Casimir bounds for Cu₄Mn₃ as a 7-site fragment of the face-centred cubic lattice

Sites 1, 2, 5, 6 are Cu²⁺ (s = 1/2); sites 3, 4, 7 are Mn²⁺ (s = 5/2). H = Σ J Sᵢ·Sⱼ over 8 bonds (model values, cm⁻¹):
J = 30 on 1–3, 2–4, 2–7, 3–5, 4–6, 6–7
J = 10 on 2–6, 5–6
Bound E₀, the lowest of its 3456 energies, by splitting H into solvable pieces.

Bounds are rounded outwards (lower ones down, upper ones up). Gaps, the slack and its shares come from the printed numbers.

If H is a sum of pieces, E₀ is at least the sum of their lowest eigenvalues. S(A) sums the spins on the sites A, so S(A)² = Σ s(s+1) + 2Σ Sᵢ·Sⱼ. Two such spins of sizes a and b, coupled to c (written a ⊗ b → c), have S(A)·S(B) = [c(c+1) − a(a+1) − b(b+1)]/2. Images are under (4 7).

Minimizing each bond, E₀ ≥ −6×30×(1/2)×(5/2 + 1) − 2×10×(1/2)×(1/2 + 1) = −330. That would need S₆·S(2,4,5,7) = −2×0.75 − 2×1.75 = −5, below its minimum −3.5.

A star is a site with some of its neighbours. A linear program shares the couplings among stars:
  10 S₆·S(2,4,5,7) ≥ −10×(1/2)×(6 + 1) = −35
  30 S₂·S(4,7) ≥ −30×(1/2)×(5 + 1) = −90
  30 S₃·S(1,5) ≥ −30×1×(5/2 + 1) = −105
  20 S₆·S(4,7) ≥ −20×(1/2)×(5 + 1) = −60
Pairs in several pieces get their full J: 20 + 10 = 30 on 4–6. So E₀ ≥ −35 − 90 − 105 − 60 = −290. Triangles such as S(2,4,6)² gain nothing. Bicliques such as S(2,6)·S(4,7) gain nothing.

S(A)², S(B)² and S(A)·S(B) commute, so mixed pieces are solvable too, bonded or not:
  30 S(2,6)·S(4,7) + 5 S(2,6)² is least at 1 ⊗ 5 → 4: 30×(−6) + 5×2 = −170
  10 S₅·S(3,6) ≥ −10×(1/2)×(3 + 1) = −20
  30 S₁·S₃ ≥ −30×(1/2)×(5/2 + 1) = −52.5
  20 S₃·S₅ ≥ −20×(1/2)×(5/2 + 1) = −35
Pairs in several pieces get their full J: 20 + 10 = 30 on 3–5. Subtract the squares' s(s+1) terms, 10×0.75 = 7.5. So E₀ ≥ −170 − 20 − 52.5 − 35 − 7.5 = −285.

Any state's mean energy bounds E₀ from above. A collinear state with 2, 3, 6 down frustrates 2–6 and gives −6×37.5 − 2.5 + 2.5 = −225. In a coupled state Sᵢ acts as gᵢS(A) (projection theorem), with g = 1 at first. Joining A to B adds the energy K times the product S(A)·S(B), where K = Σ J gᵢgⱼ over the bonds between them:
  Align S(1,5) to 1: g = 1/2.
  Align S(2,6) to 1: g = 1/2, inner bonds 10×0.25 = 2.5.
  Align S(4,7) to 5: g = 1/2.
  S(1,5) with S₃, 1 ⊗ 5/2 → 3/2: product (3.75 − 2 − 8.75)/2 = −3.5, K = 2×30×(1/2) = 30, energy −105; g scales by (2 − 3.5)/3.75 = −2/5 and 7/5.
  S(1,3,5) with S(4,7), 3/2 ⊗ 5 → 7/2: product (15.75 − 3.75 − 30)/2 = −9, K = 0, energy 0; g scales by (3.75 − 9)/15.75 = −1/3 and 4/3.
  S(1,3,4,5,7) with S(2,6), 7/2 ⊗ 1 → 5/2: product (8.75 − 15.75 − 2)/2 = −4.5, K = 4×30×(1/2)×(2/3) + 10×(1/15)×(1/2) = 121/3, energy −181.5.
So E₀ ≤ 2.5 − 105 − 181.5 = −284, with S = 5/2.

method | certified E₀ | relative gap to −284.113
8 bonds | ≥ −330.00 | 16%
+ 19 stars | ≥ −290.00 | 2.1%
+ 2 triangles | ≥ −290.00 | 2.1%
+ 1 biclique | ≥ −290.00 | 2.1%
4 pieces as above | ≥ −285.00 | 0.31%
SDP, ⟨O†O⟩ ≥ 0 for O linear in the spins (16 moments, <0.1 s) | ≥ −461.12 | 62%
SDP, O quadratic (109 moments, <0.1 s) | ≥ −284.118 | 0.0018%
collinear | ≤ −225.00 | 21%
coupled | ≤ −284.00 | 0.040%
diagonalization (blocks ≤ 78, <0.1 s) | −284.114 to −284.113 | 0

Uncertified ⟨Sᵢ·Sⱼ⟩, averaged over images, in the ground state (coupled state in brackets): −1.75 (−1.75) on 1–3, −1.50 (−1.50) on 2–4, 0.25 (0.25) on 2–6, −1.75 (−1.75) on 3–5, −1.50 (−1.50) on 4–6, −0.17 (−0.15) on 5–6. The last split's slack, −284.113 + 285 = 0.887, divides among its pieces by how far their means in that state (from unrounded correlations) exceed their minima:
piece | mean | minimum | share with images
10 S₅·S(3,6) | −19.21 | −20 | 89%
30 S(2,6)·S(4,7) + 5 S(2,6)² | −169.941 | −170 | 7%
20 S₃·S₅ | −34.964 | −35 | 4%
30 S₁·S₃ | −52.4993 | −52.5 | <0.5%

Diagonalization finds S = 5/2 for the ground state. It puts other total spins, led by 7/2, above −283.428, so at least 0.685 cm⁻¹ higher.